Temple's bound with a proved gap for a C₈H₆ dication with one triangle and one hexagon in the Hubbard model

The neutral parent is C₈H₆, with the SMILES C=C1c2ccccc21. Its eight carbons, numbered in that order, have one π orbital each, and the nine bonds are 1–2–…–8, 2–8 and 3–8. The Hamiltonian is H = −t Σ hᵢⱼ + U Σ nᵢ↑nᵢ↓, where hᵢⱼ = Σσ (c†ᵢσ cⱼσ + h.c.) hops along a bond. Here t = 1 and U = 1.5, so energies are in units of t.

With six π electrons and total spin 0, this finite lattice model has 1,176 multiplets, with energies E₀ ≤ E₁ ≤ …. We bound E₀ from both sides, using only products of the Hamiltonian with vectors.

Bounds are rounded outwards: lower ones (including Temple's ρ) down, and upper ones (the mean energies) up. Differences and percentages come from the printed numbers.

Temple's inequality says that a state with mean energy m and variance σ² gives E₀ ≥ m − σ²/(ρ − m), provided that m < ρ ≤ E₁. It follows from ⟨(H − E₀)(H − ρ)⟩ ≥ 0. A Ritz value for E₁ is an upper bound, so it can't serve as ρ. But the repulsion is positive, so no level Eⱼ falls as U grows, and at U = 0 all are known. The Hückel levels are −2.4989, −1.4959, −1, −0.4249, 0.7574, 1, 1.6624 and 2. Listing their occupations from the lowest up, the free singlets begin:

level | occupations | energy
E₀ | 222 | −9.9896
E₁ | 2211 | −9.4145
E₂ | 2121 | −8.9186
E₃ | 2202 | −8.8394
E₄ | 2112 | −8.3435
E₅ | 22101 | −8.2322
E₆ | 221001 | −7.9896

The free E₁ gives ρ = −9.415, but at U = 1.5 the best trial state has m = −8.393152, which is above it. So start from E₆ ≥ −7.990 and raise U in steps, with the start and the steps planned from the numerical low spectrum up to the final U. Eⱼ ≥ x means that at most j levels lie below x, so finding i of them in a window under x leaves at most j − i below the window, there and at all larger U. Residuals verify each value to 10⁻⁴ (0.02 s in all, without the planning).

U | known | eigenvalues found below that | conclusion
0.15 | E₆ ≥ −7.990 | −8.0326, −8.1597 | E₄ ≥ −8.160
0.55 | E₄ ≥ −8.160 | −8.1793 | E₃ ≥ −8.180
0.7 | E₃ ≥ −8.180 | −8.1901 | E₂ ≥ −8.191
1.35 | E₂ ≥ −8.191 | −8.2193 | E₁ ≥ −8.220

So ρ = −8.220 is valid at U = 1.5, whereas such a chain from E₄ or E₅ is estimated to end near −8.49 or −8.45. The trial states are Lanczos vectors grown from the free ground singlet, which has Σ⟨nᵢ↑nᵢ↓⟩ = 0.008 + 0.125 + 2×0.129 + 2×0.237 + 2×0.186 = 1.237, and so m ≈ −9.9896 + 1.5×1.237. The tridiagonal matrix begins with −8.13, −2.32, −0.74, 0.93, 1.06 on its diagonal and 1.14, 2.26, 4.06, 4.55 beside it. Lehmann's bound is Temple's for the vector of the same Krylov space that makes it highest. Widths are shares of the 0.260 that m gains in all.

Lanczos steps | m ≥ E₀ | σ² | ρ − m | Temple | width | Lehmann | width
0 | −8.133 | 1.30 | −0.087 | no bound | – | no bound | –
1 | −8.349 | 0.176 | 0.129 | −9.72 | 527% | −9.58 | 473%
2 | −8.374 | 0.0613 | 0.154 | −8.78 | 156% | −8.67 | 114%
3 | −8.3836 | 0.0264 | 0.1636 | −8.55 | 64% | −8.49 | 41%
4 | −8.387 | 0.0188 | 0.167 | −8.50 | 43% | −8.440 | 20%
6 | −8.392 | 0.00471 | 0.172 | −8.420 | 11% | −8.406 | 5.4%
8 | −8.39295 | 0.00100 | 0.17295 | −8.3988 | 2.3% | −8.3959 | 1.1%
10 | −8.39313 | 0.000128 | 0.17313 | −8.39387 | 0.28% | −8.39359 | 0.18%
12 | −8.393152 | 0.0000162 | 0.173152 | −8.393246 | 0.036% | −8.393209 | 0.022%

Taking E₀ ≈ −8.393152, after three steps the upper bound is off by 0.0096 and Temple's by 0.16. The inequality allows the admixed states to sit at ρ, 0.173 above E₀, while their typical excitation energy σ²/(m − E₀) is 0.0264/0.0096 ≈ 2.8. The numerical E₁ ≈ −8.110 in place of ρ would narrow Temple's last bracket by a factor of 1.64. Temple's last bound is −8.393246, and Lehmann's best gives −8.393209 ≤ E₀ ≤ −8.393152. This singlet is nondegenerate, with the next at least 0.173152 higher.